Order of two Bloch levels at K in a hexagonal lattice with space group P6̄m2

A particle in the infinite continuum has H = −∇² + V, with

V = −0.2 C₁ + 0.1 C₂
C₁ = sin x − sin y − sin(x − y)
C₂ = [sin x − sin y − sin(x − y)] cos z

The coordinates are the phases bᵢ·r of the cell's reciprocal basis, so ∇² = ∂x² + ∂x∂y + ∂y² + 0.5∂z², with energies in units of ħ²b₁²/2m. Reciprocal vectors G = (h, j, l) have integer entries, and |G|² = h² + hj + j² + 0.5l².

At Bloch vectors ±k, with k = (1/3, 1/3, 0), sector A is even under (x, y, z) → (−x + y, y, z) and (−y, −x, −z). Sector B is even under (−x + y, y, −z), and odd under (−y, −x, z). Bound their lowest levels, E_A and E_B, and Δ = E_B − E_A.

Bounds and percentage ranges are rounded outwards (lower limits down, upper ones up), and each term in a sum's upper bound is rounded up. Percentages and bounds on Δ come from the printed numbers.

Term by term V ≥ −(0.2×3 + 0.1×3) = −0.9, and subdividing the cell proves V ≥ v = −0.78.

Sector A has symmetrized waves of kinetic energy 1/3, 5/6, 4/3, …, of which three are needed.

function | kinetic energy t | mean square
f₁ = cos(2x/3 − y/3) + cos(x/3 − 2y/3) + cos(x/3 + y/3) | 1/3 | 3/2
f₂ = sin(5x/3 − 4y/3) − sin(5x/3 − y/3) + sin(4x/3 − 5y/3) − sin(4x/3 + y/3) − sin(x/3 − 5y/3) + sin(x/3 + 4y/3) | 7/3 | 3
f₃ = [sin(5x/3 − 4y/3) − sin(5x/3 − y/3) + sin(4x/3 − 5y/3) − sin(4x/3 + y/3) − sin(x/3 − 5y/3) + sin(x/3 + 4y/3)] cos z | 17/6 | 3/2

C₁f₁ = −(1/2) f₂
C₂f₁ = −(1/2) f₃
Vf₁ = 0.1 f₂ − 0.05 f₃

So f₁ has energy θ = 1/3, and squared couplings (after normalization) w₂ = 0.1²×2 = 0.02 and w₃ = 0.05² = 0.0025. W = V − v is nonnegative with mean 0.78 in f₁, so Cauchy–Schwarz gives W ≥ |Wf₁⟩⟨Wf₁|/⟨f₁, Wf₁⟩ (Aronszajn). This rank-one term lifts the lowest level of −∇² + v from −67/150 to at least E, for any E between that and the next level, 4/75, at which Σ w/(t + v − E) ≤ 0.78²/(E + 67/150) − 0.78. At E = 0.05 the left side is 0.02/(451/300) + 0.0025/(601/300) ≤ 0.014 + 0.002 = 0.016 and the right is at least 0.444, so E_A ≥ 0.05. V averages 0 in f₂, so f₁ + u f₂ has energy (1/3 + 0.4 u + (14/3) u²)/(1 + 2 u²), and u = −0.05 gives E_A ≤ 0.33.

Sector B starts at t = 5/6, 11/6, 7/3, …, of which three are needed.

function | t | mean square
g₁ = [sin(2x/3 − y/3) − sin(x/3 − 2y/3) − sin(x/3 + y/3)] sin z | 5/6 | 3/4
g₂ = [cos(5x/3 − 4y/3) − cos(5x/3 − y/3) − cos(4x/3 − 5y/3) + cos(4x/3 + y/3) + cos(x/3 − 5y/3) − cos(x/3 + 4y/3)] sin z | 17/6 | 3/2
g₃ = [cos(5x/3 − 4y/3) − cos(5x/3 − y/3) − cos(4x/3 − 5y/3) + cos(4x/3 + y/3) + cos(x/3 − 5y/3) − cos(x/3 + 4y/3)] sin 2z | 13/3 | 3/2

C₁g₁ = (1/2) g₂
C₂g₁ = (1/4) g₃
Vg₁ = −0.1 g₂ + 0.025 g₃

Here θ = 5/6, and w₂ = 0.1²×2 = 0.02 and w₃ = 0.025²×2 = 0.00125. Now W has mean 0.78, and E = 0.816 lies between 4/75 and 79/75. The sum is 0.02/(464/375) + 0.00125/(2053/750) ≤ 0.0162 + 0.0005 = 0.0167, against 0.78²/(286/375) − 0.78 ≥ 0.0177, so E_B ≥ 0.816. V averages 0 in g₂, so g₁ + u g₂ has energy (5/6 − 0.4 u + (17/3) u²)/(1 + 2 u²), and u = 0.05 gives E_B ≤ 0.824.

So far 0.486 ≤ Δ ≤ 0.774, which already puts A lower. Now let P project on a sector's n functions of least kinetic energy, listed above or not. Ritz's upper bound ignores the rest. Schur's lower bound keeps the couplings to them, but lowers V to −0.78 among them. Aronszajn's lowers W = V + 0.78 ≥ 0 to WP(PWP)⁻¹PW, and also bounds the second level, which Temple's inequality needs.

sector | n | Ritz (upper) | Schur | Aronszajn | Temple | (upper − best lower)/splitting | time
A | 1 | 0.34 | 0.05 | 0.05 | no bound | 58% | 3 ms
A | 3 | 0.334 | 0.315 | 0.316 | 0.286 | 3.6% | 2 ms
A | 7 | 0.3233 | 0.3215 | 0.3216 | 0.3172 | 0.34% | 3 ms
A | 17 | 0.322103 | 0.322046 | 0.322047 | 0.321588 | 0.011% | 3 ms
A | 39 | 0.32205472 | 0.32205464 | 0.32205464 | 0.32205350 | 1.6×10⁻⁵% | 5 ms
B | 1 | 0.834 | 0.816 | 0.817 | 0.736 | 3.4% | 5 ms
B | 3 | 0.834 | 0.816 | 0.817 | 0.810 | 3.4% | 5 ms
B | 8 | 0.822878 | 0.822817 | 0.822818 | 0.822620 | 0.012% | 4 ms
B | 19 | 0.8228304 | 0.8228262 | 0.8228262 | 0.8228049 | 0.00084% | 5 ms

Hence 0.50077148 ≤ Δ ≤ 0.50077576, and A is lower. Among all the levels at this k (uncertified), E_A is band 2 and E_B is band 7.

First-order perturbation theory gives Δ = 0.5. Second order gives 1/3 − 0.02/2 − 0.0025/2.5 ≈ 0.322333 for A, which is provably too high, by about 0.056% of |Δ|. For B it gives 5/6 − 0.02/2 − 0.00125/3.5 ≈ 0.822976, which is provably too high, by 0.029% to 0.030% of |Δ|.

Against E_A ≈ 0.322055, at n = 7 the Ritz value, 0.323227, is 0.001172 too high and the Schur bound, 0.321563, is 0.000492 too low. The omitted part of the state has mean kinetic energy 2.9 and mean potential −0.07 (uncertified), where the bound assumes −0.78. Giving every omitted function the least of their kinetic energies, 17/6, makes the Schur bound 0.321482, which multiplies its error by 1.2. Using the floor −0.9 instead makes the Schur bound 0.321437, which multiplies its error by 1.3.